Si–H stretches of chlorosilane with 2 quanta

In chlorosilane (SMILES [SiH3]Cl), take 3 Si–H bonds that share their Si atom, and no other motion. With Δrᵢ a bond's extension and Morse parameters a = 1.47 Å⁻¹, let xᵢ = aᵢΔrᵢ ∈ ℝ, pᵢ = −i∂/∂xᵢ and yᵢ = 1 − exp(−xᵢ). Masses, angles and B3LYP/def2-SVP force constants, rounded, give in cm⁻¹

H = 37.4(p₁² + p₂² + p₃²) − 0.89(p₁p₂ + p₁p₃ + p₂p₃) + 33900(y₁² + y₂² + y₃²) + 640(y₁y₂ + y₁y₃ + y₂y₃).

With eigenvalues E₀ ≤ E₁ ≤ … counted by multiplicity, enclose the cluster E₄ to E₉, in which the bonds share 2 quanta. All claims are about this model, not about experiment.

Bounds, including derived ones and the highest Ritz value, are rounded outwards (lower ones down, upper ones up), and the fraction paid for each cross term is rounded up. Percentages come from the printed numbers.

Uncoupled, the Morse levels are 2251.986(v + ½) − 37.4(v + ½)². In products of those states the cluster's diagonal energies are 7631.4 for |200⟩, |020⟩, |002⟩; 7706.9 for |110⟩, |101⟩, |011⟩. Moving one quantum gives elements such as ⟨200|H|110⟩ = −3.6 and ⟨110|H|101⟩ = −2.6; for harmonic bonds 1 and 2 with a single quantum it would be −0.445·30.11 + 320/30.11 = −2.8, where 30.11 is √(33900/37.4). The eigenvalues of this block are the usual local-mode estimate, and are not bounds.

To count levels, pay for each cross term out of its two squares (2|ab| ≤ a² + b²). That leaves 0.976 of the pᵢ² terms and 0.98 of the yᵢ² terms, so H is at least a sum of Morse oscillators with levels 2202.437(v + ½) − 36.5024(v + ½)². It gives E₄ ≥ 7462.1, which is 167 too low. But it has just 10 states with at most 2 quanta, and the lowest of the others, |003⟩, proves E₁₀ ≥ 9445.5.

That is 1736 above the highest Ritz value in those 10 products, 7709.76, so Temple's inequality, with that Ritz vector's variance, gives E₉ ≥ 7707.85. For the other levels it would divide by spacings inside the cluster. Lehmann's method needs only the outer gap: if (H − λ)(H − 9445.5) is negative on a j-dimensional space, then E_(10−j) > λ. The table gives the distance between Lehmann's and Ritz's bounds before rounding (but with their floating-point margins), for three levels and for the widest in the cluster, which is also given relative to the cluster's spread of 79.4.

quanta in the basis | functions | E₀ | E₄ | E₉ | widest | widest/spread | time
≤ 2 | 10 | 0.019 | 2.3 | 1.9 | 3.5 | 4.4% | 50 ms
≤ 4 | 35 | 9.2×10⁻⁵ | 0.25 | 0.18 | 0.31 | 0.39% | 70 ms
≤ 6 | 84 | 9.9×10⁻⁷ | 0.0021 | 0.0018 | 0.0022 | 0.0028% | 200 ms
≤ 8 | 165 | 1.1×10⁻⁷ | 3.3×10⁻⁵ | 2.5×10⁻⁵ | 3.4×10⁻⁵ | 4.3×10⁻⁵% | 500 ms

The best enclosures are 3350.07183 ≤ E₀ ≤ 3350.07184 and the following. The last column is the Ritz state's weight on products with all quanta in one bond, uncertified.

level | enclosure | block's eigenvalue | which is | weight
E₄ | [7629.54096, 7629.54100] | 7630.530 | too high | 0.99
E₅, E₆ | [7630.44157, 7630.44162] | 7631.361 | too high | 1.00
E₇ | [7701.34530, 7701.34535] | 7702.42 | too high | 0.01
E₈, E₉ | [7708.97926, 7708.97929] | 7709.747 | too high | 0.002

The same calculation encloses the lower clusters. The lowest 3 levels of a cluster span [8.2684, 8.2685] with 1 quantum and [0.90057, 0.90066] with 2. So for these Si–H bonds the span provably shrinks from 1 to 2 quanta.

Gaps and ratios use the printed bounds unless stated. Intermediate decimals and uncertified values are each rounded from full precision.